Building Bazley's bound for ¹Σ⁺ and ³Σ⁺ in LiH₂³⁺ (line with spacings R and 3R/2, R = 1.25 bohr)

Two electrons move in the continuum around fixed nuclei: H(1), H(2) and Li lie on a line in that order, with spacings R and 3R/2, where R = 1.25. In atomic units Ĥ = h₁ + h₂ + 1/r₁₂, with h = −∇²/2 − 1/r_H(1) − 1/r_H(2) − 3/r_Li. Energies omit the nuclear repulsion, 1/1.25 + 3/1.875 + 3/3.125 = 3.36. The point group is C∞v, of whose rotations about the z axis only multiples of 45° are used to sort the states. In each of the sectors ¹Σ⁺ (totally symmetric) and ³Σ⁺, the levels are E₀ ≤ E₁ ≤ …, with each multiplet counted once. Which configurations carry the lower bound on E₀?

Bounds are rounded outwards (lower ones down, upper ones up). Gaps and percentages come from the printed numbers.

The states of h below −0.64 are counted by the eigenvalues above 1 of its Birman–Schwinger kernel. Expanding that in 1950 Sturmians, with a bound on the rest, shows that eigenvalue number 28 is at most 0.977, so there are only 27: 9×σ + 5×π + 3×δ + φ. Gaussian orbitals |i⟩ approximate those, and 2×π + 4×σ more, marked °, allow for correlation. Bounds on their residuals prove h ≥ Σ eᵢ|i⟩⟨i| − 0.64(1 − P), where P projects on all 35. These are the main ones used below, with their radius about the centre of charge, their mean inverse distance from each kind of centre (which shows where they sit) and their e:

orbital | √⟨r²⟩ | ⟨1/r_H(1)⟩ | ⟨1/r_H(2)⟩ | ⟨1/r_Li⟩ | e
1σ | 1.14 | 0.32 | 0.54 | 2.99 | −5.359
2σ | 1.45 | 0.79 | 1.30 | 0.61 | −2.708
3σ | 2.07 | 0.98 | 0.71 | 0.61 | −1.855
4σ | 2.4 | 0.26 | 0.37 | 0.80 | −1.718
5σ | 2.9 | 0.44 | 0.63 | 0.42 | −1.276
6σ | 3.1 | 0.53 | 0.46 | 0.46 | −0.979
8σ | 4.3 | 0.29 | 0.28 | 0.35 | −0.884
10σ° | 2.3 | 0.79 | 0.71 | 1.46 | −0.458
12σ° | 2.4 | 0.47 | 0.88 | 1.82 | −0.206
13σ° | 2.6 | 0.53 | 1.57 | 1.20 | −0.032

Without repulsion a configuration has its bare energy, the sum of its e. A state with an electron outside P is only known to lie above −5.359 − 0.64 = −5.999, a ceiling on every bound from these orbitals. Bazley's projection restores part of the repulsion: by Cauchy–Schwarz, 1/r₁₂ is at least the operator that is (Q r₁₂ Q)⁻¹ on a set Q of configurations and 0 elsewhere, so that replacement lowers every level. A bound is set either by an eigenvalue of the matrix inside Q or by something left outside. Q starts from the lowest configuration. Each later step adds the lowest one outside if that holds the bound down, and otherwise the one that gains most at that step. The first few give a certificate: with their bare energies D on a diagonal and a rounded matrix M ≥ Q r₁₂ Q, completing squares in D + M⁻¹ − x leaves as many negative ones as there are eigenvalues below x. That is done with the exact M⁻¹ and shown rounded, without terms under 0.0005, and rounding M and x can leave it a little below the table's row for the same configurations. The conclusions use each table's last row, and not these short certificates.

¹Σ⁺ has 13·14/2 (σ⊗σ) + 7·8/2 (π⊗π) + 3·4/2 (δ⊗δ) + 1·2/2 (φ⊗φ) = 126 configurations. From above, 128 correlated Gaussians give −9.0061, which leaves 1.7119 to recover from bare (1σ)².

added to Q | its bare energy | bound set by | E₀ ≥ | recovered
(1σ)² | −5.359 − 5.359 = −10.718 | Q's matrix | −9.353 | 79.7%
1σ 4σ | −5.359 − 1.718 = −7.077 | Q's matrix | −9.325 | 81.4%
1σ 12σ° | −5.359 − 0.206 = −5.565 | Q's matrix | −9.304 | 82.6%
1σ 13σ° | −5.359 − 0.032 = −5.391 | Q's matrix | −9.290 | 83.4%
1σ 8σ | −5.359 − 0.884 = −6.243 | Q's matrix | −9.273 | 84.4%
1σ 2σ | −5.359 − 2.708 = −8.067 | Q's matrix | −9.262 | 85.1%
1σ 10σ° | −5.359 − 0.458 = −5.817 | Q's matrix | −9.251 | 85.7%
all 126 |  | Q's matrix | −9.151 | 91.5%

For the first three, with x = −9.307:

rows of M | rows of M⁻¹, to four decimals | diagonal of D + M⁻¹ − x
0.733  −0.183  −0.124 | 1.4244  0.1602  0.1193 | 0.0134
−0.183  1.855  −0.306 | 0.1602  0.5719  0.1030 | 2.8019
−0.124  −0.306  1.891 | 0.1193  0.1030  0.5533 | 4.2953

The quadratic form is about 4.295(v₃ + 0.028v₁ + 0.024v₂)² + 2.799(v₂ + 0.056v₁)² + 0.0013v₁². Outside Q nothing is below 1σ 2σ at −8.067, so E₀ ≥ −9.307, against the table's −9.304.

³Σ⁺ has 13·12/2 (σ⊗σ) + 7·6/2 (π⊗π) + 3·2/2 (δ⊗δ) = 102 configurations. From above, 256 correlated Gaussians give −7.5546, which leaves 0.5124 to recover from bare 1σ 2σ.

added to Q | its bare energy | bound set by | E₀ ≥ | recovered
1σ 2σ | −5.359 − 2.708 = −8.067 | Q's matrix | −7.595 | 92.1%
1σ 3σ | −5.359 − 1.855 = −7.214 | Q's matrix | −7.580 | 95.0%
2σ 3σ | −2.708 − 1.855 = −4.563 | Q's matrix | −7.578 | 95.4%
2σ 4σ | −2.708 − 1.718 = −4.426 | Q's matrix | −7.576 | 95.8%
1σ 5σ | −5.359 − 1.276 = −6.635 | Q's matrix | −7.575 | 96.0%
1σ 6σ | −5.359 − 0.979 = −6.338 | Q's matrix | −7.574 | 96.2%
2σ 10σ° | −2.708 − 0.458 = −3.166 | Q's matrix | −7.572 | 96.6%
all 102 |  | Q's matrix | −7.561 | 98.8%

For the first three, with x = −7.579:

rows of M | rows of M⁻¹, to four decimals | diagonal of D + M⁻¹ − x
2.12  −0.59  −0.16 | 0.5064  0.1168  0.0296 | 0.0184
−0.59  2.53  0.11 | 0.1168  0.4230  −0.0121 | 0.7880
−0.16  0.11  2.30 | 0.0296  −0.0121  0.4374 | 3.4534

The quadratic form is about 3.453(v₃ + 0.009v₁ − 0.004v₂)² + 0.788(v₂ + 0.148v₁)² + 0.0008v₁². Outside Q nothing is below 1σ 4σ at −7.077, so E₀ ≥ −7.579, against the table's −7.578.

Taking out of the full Q every configuration with an orbital of one symmetry lowers the bounds by:

orbitals | ¹Σ⁺ | ³Σ⁺
σ | 1.567 (to bare (1σ)²) | 0.506 (to bare 1σ 2σ)
π | 0.035 | 0.002
δ | under 0.001 | under 0.001
φ | under 0.001 | unused

The full bounds took 46 s. In the vector that attains each (uncertified), the slack comes from the projected repulsion and from replacing h by e. Those two parts reach from the unrounded bound up to that vector's own true energy, and so need not add up to the gap to the Gaussians' upper bound. That gap is also given relative to the ionization energy (the ion's ground energy, from a separate trial function, less this level's upper bound: −5.358 + 9.006 = 3.648 for ¹Σ⁺, −5.358 + 7.554 = 2.196 for ³Σ⁺).

sector | leading weights | true − projected repulsion | ⟨h₁ + h₂⟩ − bare | gap
¹Σ⁺ | (1σ)² 0.977, 1σ 4σ 0.0069, 1σ 2σ 0.0066 | 1.6278 − 1.4794 = 0.1484 | 0.0161 | 0.1449 (4.0%)
³Σ⁺ | 1σ 2σ 0.969, 1σ 3σ 0.028, 1σ 5σ 0.00065 | 0.4814 − 0.4778 = 0.0036 | 0.0034 | 0.0064 (0.29%)